A strict-correlation bound on the ground state of three electrons hopping on 5 sites of a triangular lattice

A finite lattice model has three spin-polarized electrons, at most one per site. Along two unit vectors at 60°, the sites are A (2,0), B (1,1), C (2,1), D (0,2), E (1,2):

    A
   B C
  D E

The gate-screened pair energy 120(1/r − 1/√(r² + 36)) is rounded to w = 100, 50, 41 at squared distances r² = 1, 3, 4. A trap 10r² around B gives the rounded site energies v = A 10, B 0, C 10, D 10, E 10. With n_i counting the particles on site i, the Hamiltonian is Ĥ = T + Σ v_i n_i + W, where W is the total repulsion and T hops with amplitude −t = −5 along the bonds AB, AC, BC, BD, BE, CE, DE. E₀ is its lowest eigenvalue.

Bounds are rounded outwards (lower ones down, upper ones up). Gaps come from the printed numbers.

The pair energies are
    B   C   D   E
A 100 100  41  50
B     100 100 100
C          50 100
D             100

Upper bounds. Without hopping, a best configuration (list of occupied sites) is ACD, with repulsion 100 + 41 + 50 = 191 and site energy 30, so E₀ ≤ 221. A trial vector from diagonalizing 10 states gives E₀ ≤ 214.009, with ⟨n⟩ = A 0.99, B 0.03, C 0.49, D 0.99, E 0.49 (rounding makes them total 2.99). Gaps are relative to the 6.991 that hopping gains.

Lower bounds. For any potential u, Ĥ = (T + Σ (v_i + u_i) n_i) + (W − Σ u_i n_i). The first part describes free fermions, and is at least the sum of its lowest filled levels, which are rounded down here. The second is classical, and is at least its minimum over the 10 configurations.
1. Take u = 0. The filled levels sum to −8.957 + 6.909 + 10.000 = 7.952. The classical minimum is 191, at ACD (tied with ADE). So E₀ ≥ 198.952 (gap 215%).
2. Take u = −v, which leaves bare hopping. The filled levels sum to −14.678 − 3.091 + 2.312 = −15.457. The classical minimum is 191 + 30 = 221, at ACD (tied with ADE). So E₀ ≥ 205.543 (gap 121%).
3. Take the mean field of the trial occupations, Σ_{j≠i} w_ij ⟨n_j⟩, rounded and shifted: u = (0, 179, 84, 0, 84). The filled levels sum to 9.351 + 9.719 + 88.834 = 107.904. The classical minimum is 300 − 347 = −47, at BCE. So E₀ ≥ 60.904 (gap 2190%).
4. Maximize over u, which is Kohn–Sham theory with the strictly correlated functional, and round: u = (0, 59, 21, 0, 21). The filled levels sum to 7.059 + 9.071 + 26.788 = 42.918. The classical minimum is 250 − 80 = 170, at ABE (tied with ACD, ADE and BCD). So E₀ ≥ 212.918 (gap 16%).

Before u is rounded, mixtures of the free ground states and of the classical minima share one density, A 0.98, B 0.05, C 0.50, D 0.98, E 0.50 (uncertified; rounding makes them total 3.01). The determinant of the filled levels is itself a trial state, with energy at most 215.1. The gap of 1.091 has two sources: the trial vector lies 0.510 above step 4's sum of levels and 0.581 above its classical minimum. Eight of the vector's likeliest configurations are
configuration | repulsion W | Σu | W − Σu above its minimum | probability
ACD | 100 + 41 + 50 = 191 | 21 | 0 | 0.484
ADE | 41 + 50 + 100 = 191 | 21 | 0 | 0.484
ABD | 100 + 41 + 100 = 241 | 59 | 12 | 0.019
ACE | 100 + 50 + 100 = 250 | 42 | 38 | 0.0028
CDE | 50 + 100 + 100 = 250 | 42 | 38 | 0.0028
ABE | 100 + 50 + 100 = 250 | 80 | 0 | 0.0024
BCD | 100 + 100 + 50 = 250 | 80 | 0 | 0.0024
ABC | 100 + 100 + 100 = 300 | 80 | 50 | 0.0014

Changing the hopping, with u optimized anew and each gap relative to that hopping's gain:
t | E₀ ≥, with u = 0 | E₀ ≥, best u | E₀ ≤ | gap
2 | 206.4 | 218.422 | 218.642 | 9.3%
5 | 198.9 | 212.918 | 214.009 | 16%
20 | 154.5 | 174.65 | 180.91 | 16%
50 | 62.1 | 88.20 | 98.24 | 8.2%
200 | −401.3 | −368.29 | −356.64 | 2.0%